Glauber dynamics of the Ising model with mixed couplings on the breathing kagome lattice

Every site of the breathing kagome lattice (each site has 2 up-triangle bonds and 2 down-triangle bonds) has a spin + or −. A configuration's weight has a factor 4 per up-triangle bond with equal spins and 4/5 per down-triangle bond with equal spins. At rate 1 each site is redrawn given the rest. Bound the generator's least nonzero decay rate Δ, for all large periodic systems whose sides are multiples of 6 cells.

All bounds and ranges are rounded outwards (lower limits down, upper ones up). The percentage width comes from the printed bounds.

Dobrushin's bound. A one-site difference between two coupled copies heals at rate 1. It spreads to a neighbour no faster than its influence, the total variation by which it changes that neighbour's law. So Δ ≥ 1 − Σ influence. Throughout, outside neighbours are treated as independent, even if shared or adjacent, which only adds cases. A site's law, as one neighbour (the partner) changes, with one row for each value of its odds:
other neighbours | odds +:− without the partner | P(+) if the partner is +, − | influence (decimals rounded up)
up-triangle bond:
up-triangle +, down-triangle ++ | 64:25 | 256/281, 16/41 | 0.5208
up-triangle +, down-triangle +− | 4:1 | 16/17, 1/2 | 15/34
up-triangle +, down-triangle −− | 25:4 | 25/26, 25/41 | 375/1066
up-triangle −, down-triangle ++ | 4:25 | 16/41, 1/26 | 375/1066
up-triangle −, down-triangle +− | 1:4 | 1/2, 1/17 | 15/34
up-triangle −, down-triangle −− | 25:64 | 25/41, 25/281 | 0.5208
down-triangle bond:
up-triangle ++, down-triangle + | 64:5 | 256/281, 16/17 | 144/4777
up-triangle ++, down-triangle − | 20:1 | 16/17, 25/26 | 9/442
up-triangle +−, down-triangle + | 4:5 | 16/41, 1/2 | 9/82
up-triangle +−, down-triangle − | 5:4 | 1/2, 25/41 | 9/82
up-triangle −−, down-triangle + | 1:20 | 1/26, 1/17 | 9/442
up-triangle −−, down-triangle − | 5:64 | 1/17, 25/281 | 144/4777
With the largest influences rounded up, 1 − (2·0.5208 + 2·9/82) is about −0.26, so it fails.

Pairs. Minus the generator is a sum H of projectors hₓ = 1 − (conditional average over site x), which commute unless adjacent, so H² ≥ H + Σ{h,h′} over bonds. Also {h,h′} ≥ −c(h + h′), with c the two sites' maximal correlation given the rest. The largest distinct values:
bond | their odds without each other | joint weights | c²
up-triangle | 64:25, 64:25 | [[4096,400], [400,625]] | 0.2712
down-triangle | 4:5, 4:5 | [[16,25], [25,25]] | 225²/(41·50·41·50) = 81/6724
So the largest c on each bond equals the largest influence, and this gains nothing on Dobrushin.

Clusters. A semidefinite program shares the products in H² among the bonds and the connected sets of k sites, so that each set's Σb{h,h′} + Σah is ≥ 0 for every boundary. Then Δ ≥ 1 − Σa, summed over the sets that contain a site.
k | shapes | boundary cases | Δ ≥ (each a constant) | Δ ≥ (each a depends on the neighbours) | unknowns in the latter | seconds
2 | 2 | 42 | fails (≈ −0.26) | fails (≈ −0.088) | 24 | 0.02
3 | 3 | 206 | 0.00787 | 0.0637 | 87 | 0.4
4 | 4 | 786 | 0.0179 | 0.0697 | 168 | 7
Without the positive products of non-neighbours, k = 4 gives 0.0645.

Upper bound. Δ ≤ ⟨H²⟩/⟨H⟩ for any test function. Take Σεₓuₓ, with u = 1, −1 on +, − and ε having phases in multiples of π/3 whose differences have mean cosine 1 on up-triangle bonds and −1/2 on down-triangle bonds (averaging over the pattern's symmetric images gives every such bond that mean). With dₓ = hₓuₓ, the ratio is 1 + 2Σ_bonds Re(ε*ε′)⟨dd′⟩/Σ_sites |ε|²⟨d²⟩. Each average lies between its extremes over all boundary conditions of a surrounding patch:
patch | ⟨d²⟩ | ⟨dd′⟩ up-triangle | ⟨dd′⟩ down-triangle | Δ ≤
7 sites (0.02 s) | 0.263 to 0.324 | −0.14 to −0.111 | 0.0088 to 0.011 | 0.288
10 sites (0.03 s) | 0.266 to 0.321 | −0.138 to −0.113 | 0.0089 to 0.011 | 0.269
14 sites (0.04 s) | 0.287 to 0.306 | −0.137 to −0.121 | 0.0091 to 0.0109 | 0.180
20 sites (0.6 s) | 0.294 to 0.304 | −0.134 to −0.128 | 0.0098 to 0.0104 | 0.126
Per cell, the last is 1 + (−6·0.128 − 3·0.0098)/(3·0.304). So 0.0697 ≤ Δ ≤ 0.126, a width of 45% of the upper bound.